³⁵S in the d5/2–s1/2–d3/2 shell model with a surface delta force, spin 5/2

³⁵S is modelled as eight protons and eleven neutrons outside an inert ¹⁶O core, in the finite basis of the orbits 0d5/2, 1s1/2 and 0d3/2 at ε = 0, 0.9 and 5.1 MeV. They interact only through the surface delta force −4πA δ(Ω₁₂), with all radial integrals set to 1 and A = 1 MeV. Bound E, the lowest of the 177 levels with spin I = 5/2.

Bounds are rounded outwards (lower ones down, upper ones up). Gaps come from the printed numbers, and each set of other percentages is rounded to sum to 100%, counting any unlisted rest.

Diagonal elements of the interaction V, in MeV:
d5/2–d5/2, J = 0…5: −3.00, −1.63, −0.69, −0.91, −0.29, −1.43
d5/2–s1/2, J = 2, 3: −0.80, −2.00 (T = 0) and −1.20, 0 (T = 1)
d5/2–d3/2, J = 1…4: −3.60, −1.43, −0.74, −1.43 (T = 0) and 0, −0.34, 0, −1.14 (T = 1)
s1/2–s1/2, J = 0, 1: −1.00, −1.00
s1/2–d3/2, J = 1, 2: −2.00, −1.20 (T = 0) and 0, −0.80 (T = 1)
d3/2–d3/2, J = 0…3: −2.00, −1.20, −0.40, −1.20
Between J = 0 pairs in d5/2, s1/2, d3/2, V ≈ [−3.00, −1.73, −2.45; −1.73, −1.00, −1.41; −2.45, −1.41, −2.00].

Average over all determinants of protons (d5/2)⁶ (s1/2)², neutrons (d5/2)⁶ (s1/2)² (d3/2)³. Pair counts times means of the unrounded V, isospin 0 then 1, are 21·(−1.2857) + 45·(−0.6000) for d5/2–d5/2, 12·(−1.5000) + 36·(−0.5000) for d5/2–s1/2, 9·(−1.5000) + 27·(−0.5000) for d5/2–d3/2, 3·(−1.0000) + 3·(−1.0000) for s1/2–s1/2, 3·(−1.5000) + 9·(−0.5000) for s1/2–d3/2 and 3·(−0.6667) for d3/2–d3/2. With Σε = 18.9, this centroid, taken without regard to spin, is −115.10.

H is the sum over 171 pairs of V + (ε₁ + ε₂)/18, whose lowest eigenvalues, with their (J, T), are at least −5.806 (0, 1), −5.799 (1, 0), −3.355 (3, 0) and −3.250 (2, 1). So E ≥ 171·(−5.806) ≥ −992.83. By Sasaki's bound one pair state holds at most (19 − 1)/2 = 9 pairs, so filling the multiplets gives E ≥ 27·(−5.806) + 27·(−5.799) + 63·(−3.355) + 54·(−3.250) ≥ −700.20.

Minimizing ⟨H⟩ over two-body density matrices that obey necessary conditions gives a lower bound. Coupled to good angular momentum, the matrix has 63 entries, with ⟨I²⟩ = 35/4 (which fixes the spin only on average) and ⟨T²⟩ ≥ 15/4. D, Q and G require ⟨O†O⟩ ≥ 0 for O = aa, a†a† and a†a, and T1 and T2 require ⟨O†O + OO†⟩ ≥ 0 for a†a†a† and a†a†a, in blocks labelled by the rank and isospin of O. Where a row's optimum clearly violates a block not yet imposed, one is named. The last row gives up isospin averaging, to fix exactly Z = 8 valence protons.
conditions | blocks, largest size | E ≥ | gap | violated eigenvalue | time
D | 10, 5 | −643.72 | 8821% | G(1, 0): −19 | 30 ms
DQ | 20, 5 | −134.09 | 328% | G(1, 0): −0.72 | 40 ms
DG | 22, 8 | −127.99 | 226% | Q(2, 0): −0.22 | 70 ms
DQG | 32, 8 | −121.53 | 118% | T2(1/2, 1/2): −0.095 | 80 ms
+T1 | 45, 22 | −121.53 | 118% | T2(1/2, 1/2): −0.095 | 0.2 s
+T2 | 60, 66 | −119.84 | 90% | – | 1 s
+sharp Z | 64, 130 | −117.29 | 48% | – | 31 s
From above, diagonalization (579 states, 0.2 s) gives −114.44. So −117.29 ≤ E ≤ −114.44 MeV, with the lower bound from the +sharp Z row, whose own certificate isn't printed. Gaps to that upper bound are shares of 6.00 MeV, the depth of V's lowest eigenvalue.

In the trial state, the DQG certificate's squares make up its gap of 7.09 MeV (G 51%, Q 49%). Of its 12 G blocks, these matter most. Listed, from unrounded values, are the lowest eigenvalue at the DQ optimum, the MeV lost if the block is dropped, its squares' value in the trial state, and the main transitions in its leading square.
block | eigenvalue | loss | value | transitions
(1, 0) | −0.72 | 5.1 | 1.50 | 60% d3/2→d5/2, 14% s1/2→s1/2, 12% d5/2→d5/2
(2, 0) | −0.60 | 0.91 | 1.28 | 63% d3/2→d5/2, 17% d3/2→s1/2, 8% d5/2→d3/2
(3, 0) | −0.72 | 0.079 | 0.42 | 39% d3/2→d3/2, 28% d3/2→d5/2, 27% d5/2→d5/2
(1, 1) | −0.20 | 0.017 | 0.37 | 58% d3/2→d5/2, 23% s1/2→s1/2, 15% d5/2→d5/2

The orbits' occupations (uncertified), and the number of pairs in the fullest J = 0 isotriplet:
optimum | d5/2 | s1/2 | d3/2 | pairs
DQ | 9.84 | 3.33 | 5.83 | 8.31
DQG | 10.97 | 3.59 | 4.44 | 3.18
+T1 | 10.97 | 3.59 | 4.44 | 3.18
+T2 | 11.03 | 3.59 | 4.38 | 3.08
diagonalization | 10.95 | 3.58 | 4.47 | 2.64

The lowest level of each of these spins, with the same H, has these two lower bounds and upper bound:
I | DQG | +T2, proton number fixed exactly | E ≤
1/2 | −123.05 | −118.14 | −115.07
3/2 | −122.49 | −118.06 | −117.61
5/2 | −121.53 | −117.29 | −114.44
7/2 | −120.11 | −115.99 | −113.08
9/2 | −118.18 | −114.16 | −111.88
11/2 | −115.76 | −111.76 | −110.92
13/2 | −112.85 | −108.78 | −106.51
These figures can't order I = 1/2 against I = 3/2. Above the I = 3/2 level, I = 5/2 lies at 0.32 to 3.62, I = 7/2 lies at 1.62 to 4.98 and I = 9/2 lies at 3.45 to 6.18 MeV, and I = 11/2 and 13/2 lie above it too. A mixture of the I = 3/2 and 11/2 trial states has the same ⟨I²⟩ as I = 5/2 and an energy of at most −116.56, so no further positivity condition could lift that spin's bound above that energy.